Completing the square for a particle on the 4-sphere

(a) A particle on the unit 4-sphere has H = −∇² + V with V = −16 cos²θ − 4 cos⁴θ (ħ²/2m = 1), where θ is the angle from a pole. E₀ is its lowest energy. Bound E₀ from below by factorizing H, and from above by a trial state.
(b) As in (a), with V = −16 cos²θ − 16 cos⁴θ.

Bounds are rounded outwards (lower ones down, upper ones up). Gaps, and the percentages by which bounds miss, come from the rounded numbers as printed.

(a) The ground state has no node, so work among functions of θ alone. Here ∇²ψ = ψ″ + 3ψ′ cot θ, with weight sin³θ. With c = cos θ ∈ [−1, 1], V = −4c⁴ − 16c².

For real W(θ), integrating ‖ψ′ + Wψ‖² by parts gives H = A†A + U, with A = d/dθ + W and U = V + div W − W², where div W = W′ + 3W cot θ. As A†A ≥ 0, E₀ ≥ inf U, and a number lies under U if the difference can be written with no negative term.

With W = ac sin θ, U = (a² − 4)c⁴ + (−a² + 5a − 16)c² − a, and inf U is largest near a = 3.73. For W = 4c sin θ,
  div W = 20c² − 4 and W² = 16c² − 16c⁴
  U = 12c⁴ − 12c² − 4
  U + 7 = 12c⁴ − 12c² + 3 = 12(c² − 1/2)² ≥ 0
so E₀ ≥ −7.

With W = (bc³ + ac) sin θ, U = b²c⁸ + (2ab − b²)c⁶ + (a² − 2ab + 7b − 4)c⁴ + (−a² + 5a − 3b − 16)c² − a, and inf U is largest near a = 4.60 and b = −1.21. For W = (23c/5 − 6c³/5) sin θ,
  div W = −42c⁴/5 + 133c²/5 − 23/5 and W² = −36c⁸/25 + 312c⁶/25 − 161c⁴/5 + 529c²/25
  U = 36c⁸/25 − 312c⁶/25 + 99c⁴/5 − 264c²/25 − 23/5
  U + 161/25 = (c² − 5/12)²[(1 − c²)(246/25 − 36c²/25) + 139/5220] + (1849/6525)(c² − 691/1032)² ≥ 0
so E₀ ≥ −161/25 = −6.44.

Upper bound. The mean energy of any trial state is at least E₀. Take ψ = 1 + 6c², so that ψ′ = −12c sin θ. Averaging over the normalized measure, ⟨cⁿ⁺²⟩/⟨cⁿ⟩ = (n + 1)/(n + 5) and odd moments vanish, so ⟨c²⟩ = 1/5, ⟨c⁴⟩ = 3/35, ⟨c⁶⟩ = 1/21 and ⟨c⁸⟩ = 1/33. Then
  norm = ⟨36c⁴ + 12c² + 1⟩ = 108/35 + 12/5 + 1 = 227/35
  kinetic = ⟨−144c⁴ + 144c²⟩ = −432/35 + 144/5 = 576/35
  potential = ⟨−144c⁸ − 624c⁶ − 196c⁴ − 16c²⟩ = −48/11 − 208/7 − 84/5 − 16/5 = −4164/77
and E₀ ≤ (576/35 − 4164/77)/(227/35) = −14484/2497 < −5.800.

A more flexible state does better. Take ψ = 1 + 5c²/2 + 5c⁴, so that ψ′ = (−20c³ − 5c) sin θ. With ⟨c¹⁰⟩ = 3/143 and ⟨c¹²⟩ = 1/65 as well,
  norm = ⟨25c⁸ + 25c⁶ + 65c⁴/4 + 5c² + 1⟩ = 25/33 + 25/21 + 39/28 + 1 + 1 = 235/44
  kinetic = ⟨−400c⁸ + 200c⁶ + 175c⁴ + 25c²⟩ = −400/33 + 200/21 + 15 + 5 = 1340/77
  potential = ⟨−100c¹² − 500c¹⁰ − 465c⁸ − 280c⁶ − 84c⁴ − 16c²⟩ = −20/13 − 1500/143 − 155/11 − 40/3 − 36/5 − 16/5 = −106933/2145
and E₀ ≤ (1340/77 − 106933/2145)/(235/44) < −6.075.

So −6.440 ≤ E₀ ≤ −6.075, a gap of 2.6% of the zero-point energy (13.9). Numerically (uncertified) E₀ ≈ −6.0859. On the same scale the lower bounds −7.000 and −6.440 miss it by 6.6% and 2.5%, and the upper bounds −5.800 and −6.075 by 2.1% and 0.078%. In the numerical state, and for the last W, ⟨A†A⟩ makes up 5% of E₀ + 161/25 and ⟨U + 161/25⟩ the other 95%.

(b) With c = cos θ ∈ [−1, 1], V = −16c⁴ − 16c².

With W = ac sin θ, U = (a² − 16)c⁴ + (−a² + 5a − 16)c² − a, and inf U is largest near a = 5.44. For W = (11c/2) sin θ,
  div W = 55c²/2 − 11/2 and W² = 121c²/4 − 121c⁴/4
  U = 57c⁴/4 − 75c²/4 − 11/2
  U + 187/16 = 57c⁴/4 − 75c²/4 + 99/16 = (57/4)(c² − 25/38)² + 3/152 ≥ 0
so E₀ ≥ −187/16 > −11.69.

With W = (bc³ + ac) sin θ, U = b²c⁸ + (2ab − b²)c⁶ + (a² − 2ab + 7b − 16)c⁴ + (−a² + 5a − 3b − 16)c² − a, and inf U is largest near a = 6.52 and b = −1.31. For W = (33c/5 − 7c³/5) sin θ,
  div W = −49c⁴/5 + 186c²/5 − 33/5 and W² = −49c⁸/25 + 511c⁶/25 − 1551c⁴/25 + 1089c²/25
  U = 49c⁸/25 − 511c⁶/25 + 906c⁴/25 − 559c²/25 − 33/5
  U + 56/5 = (1 − c²)[(c² − 1/2)²(363/25 − 49c²/25) + 2(c² − 11/16)² + 79/3200] ≥ 0
so E₀ ≥ −56/5 = −11.2.

Upper bound. Take ψ = 1 + 20c², so that ψ′ = −40c sin θ. Averaging over the normalized measure, ⟨cⁿ⁺²⟩/⟨cⁿ⟩ = (n + 1)/(n + 5) and odd moments vanish, so ⟨c²⟩ = 1/5, ⟨c⁴⟩ = 3/35, ⟨c⁶⟩ = 1/21 and ⟨c⁸⟩ = 1/33. Then
  norm = ⟨400c⁴ + 40c² + 1⟩ = 240/7 + 8 + 1 = 303/7
  kinetic = ⟨−1600c⁴ + 1600c²⟩ = −960/7 + 320 = 1280/7
  potential = ⟨−6400c⁸ − 7040c⁶ − 656c⁴ − 16c²⟩ = −6400/33 − 7040/21 − 1968/35 − 16/5 = −19424/33
and E₀ ≤ (1280/7 − 19424/33)/(303/7) = −928/99 < −9.37.

A more flexible state does better. Take ψ = 1 + 5c²/4 + 75c⁴/4, so that ψ′ = (−75c³ − 5c/2) sin θ. With ⟨c¹⁰⟩ = 3/143 and ⟨c¹²⟩ = 1/65 as well,
  norm = ⟨5625c⁸/16 + 375c⁶/8 + 625c⁴/16 + 5c²/2 + 1⟩ = 1875/176 + 125/56 + 375/112 + 1/2 + 1 = 2731/154
  kinetic = ⟨−5625c⁸ + 5250c⁶ + 1475c⁴/4 + 25c²/4⟩ = −1875/11 + 250 + 885/28 + 5/4 = 8655/77
  potential = ⟨−5625c¹² − 6375c¹⁰ − 1375c⁸ − 665c⁶ − 56c⁴ − 16c²⟩ = −1125/13 − 19125/143 − 125/3 − 95/3 − 24/5 − 16/5 = −129392/429
and E₀ ≤ (8655/77 − 129392/429)/(2731/154) < −10.66.

So −11.20 ≤ E₀ ≤ −10.66, a gap of 2.5% of the zero-point energy (21.2). Numerically (uncertified) E₀ ≈ −10.797. On the same scale the lower bounds −11.69 and −11.20 miss it by 4.2% and 1.9%, and the upper bounds −9.37 and −10.66 by 6.7% and 0.65%. In the numerical state, and for the last W, ⟨A†A⟩ makes up 12% of E₀ + 56/5 and ⟨U + 56/5⟩ the other 88%.